Weighted clusters for the spin-1 bilinear-biquadratic model on the star lattice with centred triangles, J = (1, 1, 1), b = −2

Spins 1 sit on the infinite star lattice with centred triangles. Its 2D cell has eight sites (A1 to A6, B1, B2), and A6(0,−1) is A6 shifted by (0,−1) cells. Each cell's 15 bonds form three symmetry classes:
class 1, J₁ = 1: A1–A2, A1–A3, A2–A3, A4–A5, A4–A6, A5–A6 (making triangles)
class 2, J₂ = 1: A1–A6(0,−1), A2–A4, A3–A5(−1,0) (making dimers)
class 3, J₃ = 1: A1–B1, A2–B1, A3–B1, A4–B2, A5–B2, A6–B2 (spokes, making three-arm stars)
H = Σ J [Sᵢ·Sⱼ + b (Sᵢ·Sⱼ)²] counts each bond once, with b = −2 and ħ = 1. Bound the ground-state energy per site, e.

Bounds are rounded outwards (lower ones down, upper ones up). Gaps and percentages come from the printed numbers.

Let c₁, c₂, c₃ be the means of ⟨S·S⟩ over each class and q₁, q₂, q₃ those of ⟨(S·S)²⟩ over each class. Then e = 0.75 c₁ + 0.375 c₂ + 0.75 c₃ − 1.5 q₁ − 0.75 q₂ − 1.5 q₃. One bond has S·S = −2, −1, 1 at total spin 0, 1, 2, with levels −10, −3, −1. Term by term, e ≥ −(15/8) × 10 = −18.7500.

Any state bounds e from above. These repeat a unit along the given cell vectors, perhaps with commuting or disjoint gates on top, so that interval arithmetic can evaluate them on the infinite lattice.
optimized unit | repeated by | e ≤
eight unentangled spins | (1,0) (0,1) | −7.5 + 10⁻⁶
three 8-site clusters | (1,1) (1,−2) | −10.0567
two 8-site clusters joined by four 3-site gates | (1,0) (1,−2) | −10.1131

For Anderson's cluster bound, spread one cell's total couplings, 6 for c₁, 3 for c₂, 6 for c₃, −12 for q₁, −6 for q₂ and −12 for q₃, over the matching terms in a cluster, to make an operator W. Averaged over its symmetry copies, ⟨W⟩ = 8e in the ground state, so e ≥ λ/8 for its lowest eigenvalue λ. The weights can be tuned, and other terms added with weights that cancel over equivalent places, since neither changes that average. These are five of 23 clusters tried with tuned weights, each the best trade-off of bound and simplicity in its size range, except IV, picked as a weaker contrast:
I, A1 with its four neighbours: A1, B1, A6(0,−1), A2, A3
II, A1 with three of its four neighbours and two further sites: A1, B1, A2, A3, A4, A5(−1,0)
III, B1 with its three neighbours and three further sites: B1, A1, A2, A3, A4, A5(−1,0), A6(0,−1)
IV, a class-1 bond with two of its four neighbours and four further sites: A1, A2, A4, A6(0,−1), B2, B2(0,−1), A6, A4(0,−1)
V, B1 with its three neighbours and six further sites: B1, A1, A2, A3, A4, A5(−1,0), A6(0,−1), B2, B2(−1,0), B2(0,−1)

The table has certified lower bounds on e, with the number of free weights in brackets. The gap is from a row's best bound to the best trial state's energy, relative to 5.1131, that state's depth below the infinite-temperature energy −5.
cluster | sites | bonds by class | equal weights | tuned weights | added pair terms | added four-site terms | gap | seconds
I | 5 | 3+1+3 | −10.8394 | −10.4218 (4) | none free | −10.4213 (5) | 6.0% | 0.1
II | 6 | 3+2+3 | −10.6139 | −10.3817 (4) | −10.3486 (6) | −10.3423 (12) | 4.5% | 0.2
III | 7 | 3+3+3 | −10.3274 | none free | none free | none free | 4.2% | <0.1
IV | 8 | 3+2+4 | −11.5073 | −11.1949 (4) | −11.1701 (6) | none free | 21% | 0.5
V | 10 | 3+3+6 | −11.6458 | −10.2918 (2) | −10.2884 (4) | not run | 3.4% | 18
On V, tuned weights close 88% of the gap from −11.6458 and added pair terms 0.22%. The 7 sites of III beat the 8 of IV by 0.8427.

Number the sites of III from 1 to 7. Equal weights put 2 for c₁ on 2–3, 2–4, 3–4; 1 for c₂ on 2–7, 3–5, 4–6; 2 for c₃ on 1–2, 1–3, 1–4; −4 for q₁ on 2–3, 2–4, 3–4; −2 for q₂ on 2–7, 3–5, 4–6; −4 for q₃ on 1–2, 1–3, 1–4. For total Sᶻ = 0, 1, 2, 3, 4, W's lowest levels are −82.6191, −82.6191, −81.1376, −81.0550, −60.7574, and no other sector goes below the least of them. Interval Cholesky factorization proves W ≥ −82.6191, so e ≥ −10.3274.

The best lower bound is the table's entry for V with added pair terms, whose certificate isn't printed. So −10.2884 ≤ e ≤ −10.1131, which is 2.6131 to 2.7884 below the unentangled state's −7.5. Diagonalizing 8 sites with periods (1,0) (0,1) gives an uncertified −10.3239, which the lower bound rules out for the infinite lattice.
uncertified mean | optimum of cluster V | best trial state | difference × coefficient in e
c₁ | −0.5669 | −0.6506 | −0.0628
c₂ | −0.5335 | −0.2313 | 0.1133
c₃ | −0.6488 | −0.6558 | −0.0053
q₁ | 2.4825 | 2.6201 | −0.2064
q₂ | 2.0640 | 1.5522 | 0.3839
q₃ | 2.6032 | 2.6349 | −0.0476
The last column adds up to 0.1751, which differs from cluster V's gap of 0.1753 owing to rounding.

Reusing cluster III, without added terms, at other values of b gives these bounds, beside some of its uncertified means:
b | e ≥ | q₁ | q₂ | q₃
−3.5 | −17.2424 | 2.49 | 2.14 | 2.60
−3 | −14.9357 | 2.48 | 2.14 | 2.60
−2.5 | −12.6305 | 2.48 | 2.15 | 2.59
−1.5 | −8.0285 | 2.45 | 2.18 | 2.58
−1 | −5.7385 | 2.41 | 2.23 | 2.57
0 | −1.3870 | 1.66 | 2.81 | 1.80
Used as a trial state at another b, the original ground state has energy e + (0.75 q₁ + 0.375 q₂ + 0.75 q₃)(b + 2), which can't be below that row's bound. Since e ≤ −10.1131, b = −1 gives 0.75 q₁ + 0.375 q₂ + 0.75 q₃ ≥ (−5.7385 + 10.1131)/1 ≥ 4.374 and b = −3.5 gives 0.75 q₁ + 0.375 q₂ + 0.75 q₃ ≤ (−17.2424 + 10.1131)/(−1.5) ≤ 4.753.